Free energy of a spin-3/2 Heisenberg cluster of six sites

Quantum spins a, b, c, d, e, f of size 3/2 have H = ΣJ S·S′ = a·b + a·c + b·d + b·f + c·d + c·f + 3 (a·d + b·c + e·f). With ħ and Boltzmann's constant 1, bound F = −T ln Z at T = 10.

Bounds are rounded outwards (lower ones down, upper ones up), and the gaps between them come from the printed numbers.

There are 4⁶ = 4096 states. With X = S(S + 1) = 15/4, the means mₙ of Hⁿ over them are m₁ = 0, m₂ = ΣJ²XX′/3 = (6×(15/4)² + 3×9×(15/4)²)/3 = 2475/16 and, with five triangles, abc, abd, acd, bcd and bcf, m₃ = (2/3)ΣΠ(JX) − ΣJ³XX′/6 = (2/3)(5×10125/64) − (19575/16)/6 = 5175/16. Exact integer traces give the next ones as 16736445/256, 49026375/128.

Adding angular momenta, b·(a + d + f) ≥ −33/4, c·(a + d + f) ≥ −33/4, 3 a·d ≥ −45/4, 3 b·c ≥ −45/4 and 3 e·f ≥ −45/4, so H ≥ −201/4. Parallel spins give the ceiling 135/4.

Z/4096 is the mean over the spectrum of φ(x) = exp(−(1/10)x), whose derivatives alternate in sign. A Gauss, Radau or Lobatto rule replaces the spectrum by a few weighted nodes with the same first K moments. It fixes none, one or both of those two ends as nodes, and the others are the roots of an orthogonal polynomial. By Hermite's remainder it overestimates Z if it has a node at −201/4, and otherwise underestimates it.
K = 2: Radau gives (275/4764) φ(−201/4) + 0.9423 φ(825/268) ≈ 8.7840 + 0.6926, so F ≥ −105.666.
   Radau gives (81/92) φ(−55/12) + (11/92) φ(135/4) ≈ 1.39235 + 0.00409, so F ≤ −86.516.
K = 3: Lobatto gives 0.022566 φ(−201/4) + 0.8944 φ(−1.866) + 0.08304 φ(135/4) ≈ 3.4339 + 1.0779 + 0.0028, so F ≥ −98.251.
   Gauss, from the roots of 176x² − 368x − 27225, gives 0.54188 φ(−11.436) + 0.4581 φ(13.53) ≈ 1.7004 + 0.1184, so F ≤ −89.159.
K = 4: Radau, from the roots of x² − 7.4414x − 138.22, gives 0.005966 φ(−201/4) + 0.6348 φ(−8.611) + 0.35921 φ(16.052) ≈ 0.9078 + 1.5018 + 0.0721, so F ≥ −92.268.
   Radau, from the roots of 142960x² + 1092776x − 15735535, gives 0.3698493 φ(−14.98785) + 0.59548 φ(7.3439) + 0.03467 φ(135/4) ≈ 1.65554 + 0.28571 + 0.00119, so F ≤ −89.817.
K = 5: Lobatto, from the roots of x² + 2.9832x − 118.77, gives 0.0022553 φ(−201/4) + 0.45638 φ(−12.491) + 0.5139 φ(9.508) + 0.02751 φ(135/4) ≈ 0.3432 + 1.5915 + 0.1986 + 0.0009, so F ≥ −90.759.
   Gauss, from the roots of x³ − 4.8143x² − 412.57x + 421.28, gives 0.22069 φ(−18.593) + 0.6243 φ(1.012) + 0.1550 φ(22.40) ≈ 1.4167 + 0.5642 + 0.0165, so F ≤ −90.096.
K = 6: Radau, from the roots of x³ − 11.159x² − 365.35x + 1298.3, gives 0.0007718 φ(−201/4) + 0.29339 φ(−16.247) + 0.5872 φ(3.317) + 0.1186 φ(24.09) ≈ 0.1174 + 1.4895 + 0.4214 + 0.0107, so F ≥ −90.303.
   Radau, from the roots of x³ + 9.37782x² − 304.088x − 1140.85, gives 0.138404 φ(−21.1883) + 0.5616 φ(−3.514) + 0.2832 φ(15.32) + 0.01679 φ(135/4) ≈ 1.1517 + 0.7981 + 0.0612 + 0.0006, so F ≤ −90.166.

Twenty traces took 16 s. Gaps are relative to −T ln 4096 − F, which is 7.01 at the last row's midpoint, and K = 11 is skipped.
K | F ≥ | F ≤ | gap
6 | −90.303 | −90.166 | 2.0%
7 | −90.212 | −90.184 | 0.40%
8 | −90.1934 | −90.1886 | 0.068%
9 | −90.19010 | −90.18936 | 0.011%
10 | −90.18962 | −90.18950 | 0.0017%
12 | −90.1895248 | −90.1895228 | 2.9×10⁻⁵%
For the lower bound at K = 6, the bond-by-bond floor −225/4 gives −90.341, and the floor −33.76 from a certified diagonalization gives −90.229.

The susceptibility has χT = tr M²e^(−H/T)/Z, with M = ΣSᶻ. The same rules bound that trace, on the spectrum weighted by M², and it is divided by the opposite bound on Z. The mean of M² over all states is ΣX/3 = 15/2, that of M²H is (2/9)ΣJXX′ = 375/8, and higher powers of H give 46725/32, 3144345/128, 396327075/512, 37503150675/2048. With K = 12:
T | F ≥ | F ≤ | χT ≥ | χT ≤
40 | −334.607 | −334.606 | 6.420 | 6.421
20 | −170.061 | −170.060 | 5.512 | 5.513
10 | −90.190 | −90.189 | 4.122 | 4.123
5 | −53.901 | −53.897 | 2.473 | 2.477
5/2 | −40.70 | −39.51 | 0.73 | 2.60